Saturation field of competing exchange on the martini lattice with centred nonagons, J = (−1, 0.4, 1, 0.4)

Spins 1/2 sit on the infinite martini lattice with centred nonagons. Its 2D cell has five sites (A, B, C1 to C3), and C1(−1,1) is C1 shifted by (−1,1) cells. Each cell's 15 bonds form four symmetry classes:
class 1, J₁ = −1: C1–C2, C1–C3, C2–C3 (making triangles)
class 2, J₂ = 0.4: B–C1(−1,1), B–C2(−1,0), B–C3 (making three-arm stars)
class 3, J₃ = 1: A–C1, A–C1(−1,0), A–C2(−1,0), A–C2(0,−1), A–C3, A–C3(0,−1) (spokes, making a connected net)
class 4, J₄ = 0.4: A–B, A–B(0,−1), A–B(1,−1) (spokes, making a connected net)
H = Σ J Sᵢ·Sⱼ − h Σ Sᶻᵢ counts each bond once, with ħ = 1. Bound h*, the least h at which the fully polarized state is a ground state.

Bounds are rounded outwards (lower ones down, upper ones up). Gaps come from the printed bounds.

Let p₁, p₂, p₃, p₄ average the singlet projector Π = 1/4 − S·S by class, and n average ν = 1/2 − Sᶻ. A cell's energy exceeds the polarized state's by 3p₁ − 1.2 p₂ − 6p₃ − 1.2 p₄ + 5hn. Since 0 ≤ Πᵢⱼ ≤ νᵢ + νⱼ, and the antiferromagnetic couplings sum to 7.2 at A, 2.4 at B and 2.4 at C1, h* ≤ 7.2.

Give a magnon, or one flipped spin, the amplitudes u = 7, −1, −2, −2, −2 on A, B, C1, C2, C3 in every cell. A bond's Π is then (Δu)²/2, and by class Σ(Δu)² is 0, 3 × 1² = 3, 6 × 9² = 486 and 3 × 8² = 192. So h* ≥ (0.4 × 3 + 486 + 0.4 × 192)/(2 × 62) = 141/31 > 4.548.

This optimized state lies below the polarized one for h under its entry, by interval arithmetic.
state | h* ≥
one magnon, with Bloch phases (0°, 0°) per cell | 4.549
A search for compact bound states of two, three or four magnons found none that beats one magnon.

Spread the coefficients of 3p₁ − 1.2 p₂ − 6p₃ − 1.2 p₄ + 5hn over a cluster to make an operator W, perhaps with added terms whose weights cancel over equivalent places. If W ≥ 0, then summing its symmetry copies shows that no state lies below the polarized one, so h* ≤ h. Here is one of 12 clusters tried with tuned weights, the best trade-off of bound and simplicity in its size range:
I, a class-1 bond with four of its six neighbours: C1, C2, B(1,0), B(1,−1), A, A(0,1)
The table has the best h at which a search by Newton's method certified each, to 0.001, with the number of free weights in brackets.
cluster | sites | equal weights | tuned weights | added pair terms | added three-site terms | gap relative to 4.549 | seconds
I | 6 | 4.550 | none free | none free | none free | 0.022% | 0.2

At h = 4.55, number the sites of I from 1 to 6 and share out these weights evenly:
Π, class 1, total 3: 3 over 1–2
Π, class 2, total −1.2: −1.2 over 1–4, 2–3
Π, class 3, total −6: −6 over 1–5, 2–6
Π, class 4, total −1.2: −1.2 over 3–6, 4–5
ν, A sites, total 4.55: 4.55 over 5, 6
ν, B sites, total 4.55: 4.55 over 3, 4
ν, C sites, total 13.65: 13.65 over 1, 2
With 1 to 6 flipped spins, W's lowest levels are 0.00047, 0.15, 2.5, 4.7, 14, 23. Interval Cholesky factorization proves W ≥ 0.00046 outside the polarized state, where it vanishes, so h* ≤ 4.55.

So 4.549 ≤ h* ≤ 4.550. The two sides are only 0.001 apart.